Bounds along a uniform stretch of BeH₂⁴⁺ (isosceles triangle with apex angle 120°)

Two electrons move in the continuum around fixed nuclei: Be and H(2) are each a distance R from H(1), at an angle of 120°. In atomic units Ĥ = h₁ + h₂ + 1/r₁₂ + 7.3094…/R, with h = −∇²/2 − 4/r_Be − 1/r_H(1) − 1/r_H(2), and the last term of Ĥ is the Coulomb energy among the centres. The point group is Cs, with Be at (0.44, 0, 0)R, H(1) at (−0.50, −0.33, 0)R and H(2) at (−1.26, 0.33, 0)R. Enclose the lowest singlet and triplet at R = 0.8, 1.25 and 2, and the two-electron levels between those sizes.

Bounds are rounded outwards (lower ones down, upper ones up), with a²L rounded down and the tangents' coefficients up. Gaps come from the printed numbers.

Certified lower bounds on the lowest few levels of h are:

R | 1a′ | 2a′ | 3a′ | 1a″
0.8 | −10.005 | −4.683 | −3.594 | −3.515
1.25 | −9.275 | −3.993 | −3.167 | −3.123
2 | −8.791 | −3.205 | −2.764 | −2.755

The electrons' repulsion is positive, so filling those levels gives a lower bound, called bare. Bazley's bound restores part of the repulsion, by the Cauchy–Schwarz inequality 1/r₁₂ ≥ (Q r₁₂ Q)⁻¹ on a set Q of orbital pairs. Correlated Gaussians give the upper bound. If that lies below Bazley's bound ρ on the next level of the same symmetry (or a later one, if several are treated together), their residual, weighted by the inverse kinetic energy, gives a third lower bound (Temple and Lehmann). The lowest singlet has no node and so is totally symmetric, while for other spins the lower bounds are taken over every symmetry and Gaussians are tried in the likeliest. The leading configurations' weights are uncertified. These first tables omit the Coulomb energy among the centres, and give in brackets the gap to the upper bound as a share of the trial function's mean electron repulsion W.

R | lowest singlet found | W | bare | Bazley | ρ | best enclosure
0.8 | ¹A′ (1a′)² 98% | 2.176 | −20.010 | −17.823 (6.7%) | −13.576 | [−17.6776518, −17.6776389] (0.00059%)
1.25 | ¹A′ (1a′)² 98% | 2.181 | −18.550 | −16.367 (7.6%) | −12.394 | [−16.2005698, −16.2005430] (0.0012%)
2 | ¹A′ (1a′)² 98% | 2.189 | −17.582 | −15.393 (7.2%) | −11.28 | [−15.2359660, −15.2359535] (0.00057%)

R | lowest triplet found | W | bare | Bazley | ρ | best enclosure
0.8 | ³A′ 1a′ 2a′ 98% | 0.908 | −14.688 | −13.748 (0.96%) | −12.664 | [−13.739687, −13.739300] (0.043%)
1.25 | ³A′ 1a′ 2a′ 97% | 0.749 | −13.268 | −12.480 (1.8%) | −11.602 | [−12.466737, −12.466332] (0.054%)
2 | ³A′ 1a′ 2a′ 94%, 1a′ 5a′ 5% | 0.612 | −11.996 | −11.324 (1.3%) | −10.744 | [−11.316268, −11.315740] (0.086%)

R | triplet − singlet with Bazley's bounds | with the best
0.8 | [3.9296389, 4.083700] | [3.9379519, 3.9383518]
1.25 | [3.7205430, 3.900668] | [3.7338060, 3.7342378]
2 | [3.9119535, 4.077260] | [3.9196855, 3.9202260]

Scaling lengths by R turns R²Ĥ into a kinetic energy plus R times a fixed potential, so for the total energy R²E is concave. At each size a, adding the centres' unrounded energy gives totals L ≤ E ≤ U. Chords of a²L bound R²E from below, and the trial function, of kinetic energy T, gives the tangent a²T + a(U − T)R from above. U is raised by 0.0001, which covers the rounding of T for R ≥ a/2.

a | singlet [L, U] | T | a²L | tangent | halfway to the next size
0.8 | [−8.5410, −8.5407] | 13.5912 | −5.4663 | 8.6984 − 17.7055R | E(1.025) ∈ [−10.4, −8.9]
1.25 | [−10.3531, −10.3529] | 13.5963 | −16.1768 | 21.2443 − 29.9365R | E(1.625) ∈ [−11.9, −10.3]
2 | [−11.5813, −11.5811] | 13.6457 | −46.3252 | 54.5828 − 50.4536R | —

a | triplet [L, U] | T | a²L | tangent | halfway to the next size
0.8 | [−4.6030, −4.6024] | 10.7700 | −2.9460 | 6.8928 − 12.2979R | E(1.025) ∈ [−6.33, −5.45]
1.25 | [−6.6193, −6.6187] | 9.7765 | −10.3427 | 15.2758 − 20.4940R | E(1.625) ∈ [−7.77, −6.83]
2 | [−7.6616, −7.6609] | 9.1336 | −30.6464 | 36.5344 − 33.5890R | —